A ±J spin glass on the square lattice, repeating every 25 sites

The infinite square lattice consists of the integer points (x, y), with metric R² = x² + y². Spins σ = ±1 have H = −Σ J σσ′, with bonds on the pairs at R² = 1. The couplings have periods (5,0) and (0,5). Counting x from 0 along each row, the rows y = 0 to 4 of a cell are abcde, fghij, klmno, pqrst, uvwxy. Two letters name a bond, which may cross into the next cell. Unless listed, J = 1.

Sample 1: J = −1 on ab, bc, bg, dx, fg, ij, ko, mr, qv, rs, sx, vw, xy.
Sample 2: J = −1 on au, cd, de, ey, fk, gh, gl, ij, kl, kp, lq, mr, no, ns, pu, rs, sx.
Sample 3: J = −1 on ns, pq, uv, uy, vw.
Sample 4: J = −1 on af, au, bg, ej, fj, fk, hm, ko, kp, ns, qv, rw, vw, wx.

Bound each sample's ground-state energy per cell, E₀, over all configurations of the infinite lattice.

Per cell, E = −S + 2W, where S is the sum of the strengths |J|, and W is that sum over the broken (positive) terms. A loop with a negative product of J is frustrated: it must break a bond. If such loops are weighted so that those through each term add to at most its strength, their total weight is at most W. Those tried here repeat no letter, and loops must close in the infinite lattice.

Sample 1 has S = 50. Its shortest candidates have 4 terms (abgf, abvu, cdxw, deji, fglk, fjok, ijon, kotp, lmrq, pqvu), and the best weights give W ≥ 6. Breaking cd, fg, ij, ko, lm, uv in every cell would pay for these, but gives chidxw no break. Allowing up to 6, 8 terms (36, 126 candidates) gives 20/3, 7.
The certificate puts weight 1 on abgf, ijon, kotp, lmrq, pqvu, bcdxsrwv, chideyxw. So E₀ ≥ −50 + 2·7 = −36.
Setting σ = +1 only on b, r, v, x breaks fg, ij, ko, qr, rw, uv, wx, so W = 7 and E₀ = −36. The shortest loops proved 86% of W. A ground state can break terms with spare strength only at zero density, and here these are ae, au, ej, fj, fk, gh, gl, hm, kl, mn, ns, st, ty, uy.

Sample 2 has S = 50. Its shortest candidates have 4 terms (abvu, bchg, cdih, cdxw, fglk, fjok, klqp, kotp, mnsr, pqvu, ptyu, styx), and the best weights give W ≥ 7.
The certificate puts weight 1 on abvu, bchg, cdxw, fjok, klqp, mnsr, styx. So E₀ ≥ −50 + 2·7 = −36.
Setting σ = +1 only on d, h, i, l, m, n, u, x, y breaks ch, fk, kp, rs, ty, uv, wx, so W = 7 and E₀ = −36. Strength is spare on ae, af, de, di, ej, ey, fg, gl, hi, hm, ij, in, lm, no, ot, pt, pu, qr, qv, rw, uy, vw.

Sample 3 has S = 50. Its shortest candidates have 4 terms (abvu, aeyu, bcwv, klqp, mnsr, nots, ptyu, qrwv), and the best weights give W ≥ 5.
The certificate puts weight 1 on abvu, klqp, nots, ptyu, qrwv. So E₀ ≥ −50 + 2·5 = −40.
Setting σ = +1 on the whole cell breaks ns, pq, uv, uy, vw, so W = 5 and E₀ = −40.

Sample 4 has S = 50. Its shortest candidates have 4 terms (abvu, aejf, aeyu, bchg, bcwv, cdxw, deji, fglk, fjok, ghml, hinm, klqp, mnsr, nots, pqvu, qrwv), and the best weights give W ≥ 9.
The certificate puts weight 1 on aeyu, bchg, cdxw, deji, fjok, hinm, klqp, nots, qrwv. So E₀ ≥ −50 + 2·9 = −32.
Setting σ = +1 only on a, b, e, k, w, and reversing all spins with each step of (0,5), breaks au, bc, de, dx, fj, hm, kl, ns, qv, so W = 9 and E₀ = −32. Strength is spare on ab, af, bv, fg, gl, lm, mr, pt, pu, rs, sx, ty, uv, xy.

All this took 0.3 s, with the cell's loops already listed.